Bounds on the spin states of ions of spin 1/2 and 1 joined by two ligands at 105°

The cluster has seven orbitals and 11 electrons, with model parameters in eV:
- ion A: orbital d₁ at ε = −2; U = 5
- ligands L and M: orbitals x and y at ε = −6; U = 3, J = 0.6
- ion B: orbitals d₁ and d₂ at ε = −5.4; U = 5, J = 0.8
Each atom has Σ εᵢnᵢ + U Σ nᵢ↑nᵢ↓, plus Kanamori's (U − 5J/2)nᵢnⱼ − 2J Sᵢ·Sⱼ + J(c†ᵢ↑c†ᵢ↓cⱼ↓cⱼ↑ + h.c.) for each pair of its orbitals. The hopping −t Σσ (c†ᵢσ cⱼσ + h.c.) has t = 1.19 for A(d₁)–L(x) and A(d₁)–M(x); t = −1.19 for B(d₁)–L(x) and B(d₁)–M(x); t = 0.91 for A(d₁)–L(y), B(d₁)–L(y), A(d₁)–M(y) and B(d₁)–M(y).

E(S) is this finite model's lowest energy with total spin S, measured from −34.2 eV, the rounded minimum without hopping. Which spin is lowest, and how much of the Hilbert space does a proof need?

Bounds are rounded outwards (lower ones down, upper ones up, after a tiny safety margin that can shift even round values). Unless stated otherwise, differences and percentages come from the printed numbers.

Write n(s) for an atom with n electrons and spin s. The atomic multiplets used below are
- A: 0(0) at 0; 1(1/2) at −2; 2(0) at 1
- L and M: 2(1) at −10.8; 2(0) at −9.6 and −8.4; 3(1/2) at −12; 4(0) at −12
- B: 1(1/2) at −5.4; 2(1) at −8.2; 2(0) at −6.6; 3(1/2) at −5.2

Sort the states of spin S into classes by the multiplet on each atom, merging classes that differ by a symmetry of the bond pattern. If a state's parts have lengths xₖ, then ⟨H⟩ ≥ Σ fₖxₖ² − 2Σ τₖₗxₖxₗ, where fₖ is class k's atomic energy and τₖₗ, for l < k, is the norm of the hopping between two classes. So this comparison matrix's lowest eigenvalue bounds E(S) from below. H also conserves the parity of the electron count in each of {A(d₁), L(x), L(y), M(x), M(y), B(d₁)} and B(d₂), so each parity sector can have its own matrix, and E(S) is at least the least of their bounds. Numerically a lowest state lies in (even, odd) for S = 1/2 and 3/2. There the matrix has 11 classes for S = 1/2 and five classes for S = 3/2.

class | A L M B | f | τ to earlier rows, S = 1/2 | τ to earlier rows, S = 3/2 | x² at the bound, S = 1/2 | true weight
1 | 1(1/2) 4(0) 4(0) 2(1) | 0 | – | – | 0.305 | 0.613
2 | 1(1/2) 4(0) 4(0) 2(0) | 1.6 | – | no such state | 0.095 | 0.0003
3 | 1(1/2) 4(0) 3(1/2) 3(1/2) | 3 | 2.12 to 1, 2.12 to 2 | 2.12 to 1 | 0.281 | 0.171
4 | 2(0) 4(0) 3(1/2) 2(1) | 3 | 2.12 to 1 | 2.12 to 1 | 0.132 | 0.168
5 | 2(0) 4(0) 3(1/2) 2(0) | 4.6 | 2.12 to 2 | no such state | 0.040 | 0.0009
6 | 0(0) 4(0) 4(0) 3(1/2) | 5 | 3.00 to 3 | no such state | 0.035 | 0.004
7 | 2(0) 4(0) 4(0) 1(1/2) | 5.8 | 2.59 to 4, 1.50 to 5 | no such state | 0.018 | 0.003
8 | 2(0) 3(1/2) 3(1/2) 3(1/2) | 6 | 2.12 to 3, 1.83 to 4, 1.83 to 5 | 2.12 to 3, 2.12 to 4 | 0.052 | 0.025
9 | 2(0) 4(0) 2(1) 3(1/2) | 7.2 | 1.50 to 3, 0.749 to 4, 1.30 to 5 | 1.50 to 3, 1.50 to 4 | 0.016 | 0.004
10 | 2(0) 4(0) 2(0) 3(1/2) | 8.4 | 1.50 to 3, 1.30 to 4, 0.749 to 5 | no such state | 0.014 | 0.010
11 | 2(0) 4(0) 2(0) 3(1/2) | 9.6 | 1.50 to 3, 1.30 to 4, 0.749 to 5 | no such state | 0.012 | 0.001

With their entries unrounded, the matrices' lowest eigenvalues are at least −3.422 and −2.356. Next, keep all states below a cut in f. Alone they give an upper bound. Keeping their coupling to the rest, whose own block is replaced by floors from its comparison matrix, gives a lower bound. For S = 1/2 the cuts keep 1, 3, 36 and 82 of 112 states. The last row is a verified diagonalization, and the others took 0.3 s in all.

method | E(1/2) | E(3/2)
classes by charge alone | ≥ −3.994 | ≥ −2.532
classes by multiplet | ≥ −4.313 | ≥ −2.532
classes by multiplet and parity | ≥ −3.422 | ≥ −2.356
cut at 1 eV | [−3.422, 0.001] | [−2.356, 0.001]
cut at 3 eV | [−3.422, 0.001] | [−2.356, 0.001]
cut at 6 eV | [−2.497, −1.873] | [−2.150, −1.850]
cut at 10 eV | [−2.209, −2.208] | [−2.150, −2.149]
all states | [−2.2083, −2.2082] | [−2.1496, −2.1495]

For S = 1/2 the multiplet bound in the sector shown misses the last row's upper end by 1.2138 eV, or 55% of |E(1/2)|, which measures the gain from hopping. Making the true state's couplings between classes all negative accounts for 0.2% of the unrounded slack; that part is interference around loops of classes. Finer classes needn't help: for S = 1/2, splitting the charge classes by multiplet lowers the bound. The ground state is a doublet, and the quartet is 58.6 to 58.8 meV higher. Given its upper bound, the rows down to the cut at 6 eV already exclude the other spin shown.

With every hopping scaled, the bound by multiplet and parity and a numerical eigenvector give these brackets.

factor | E(1/2) | E(3/2) | width/|E(1/2)|
0.25 | [−0.197, −0.181] | [−0.1837, −0.1808] | 8.8%
0.5 | [−0.866, −0.671] | [−0.697, −0.665] | 29%
1.5 | [−7.123, −4.627] | [−4.402, −3.944] | 54%
2 | [−11.192, −7.578] | [−6.596, −5.868] | 48%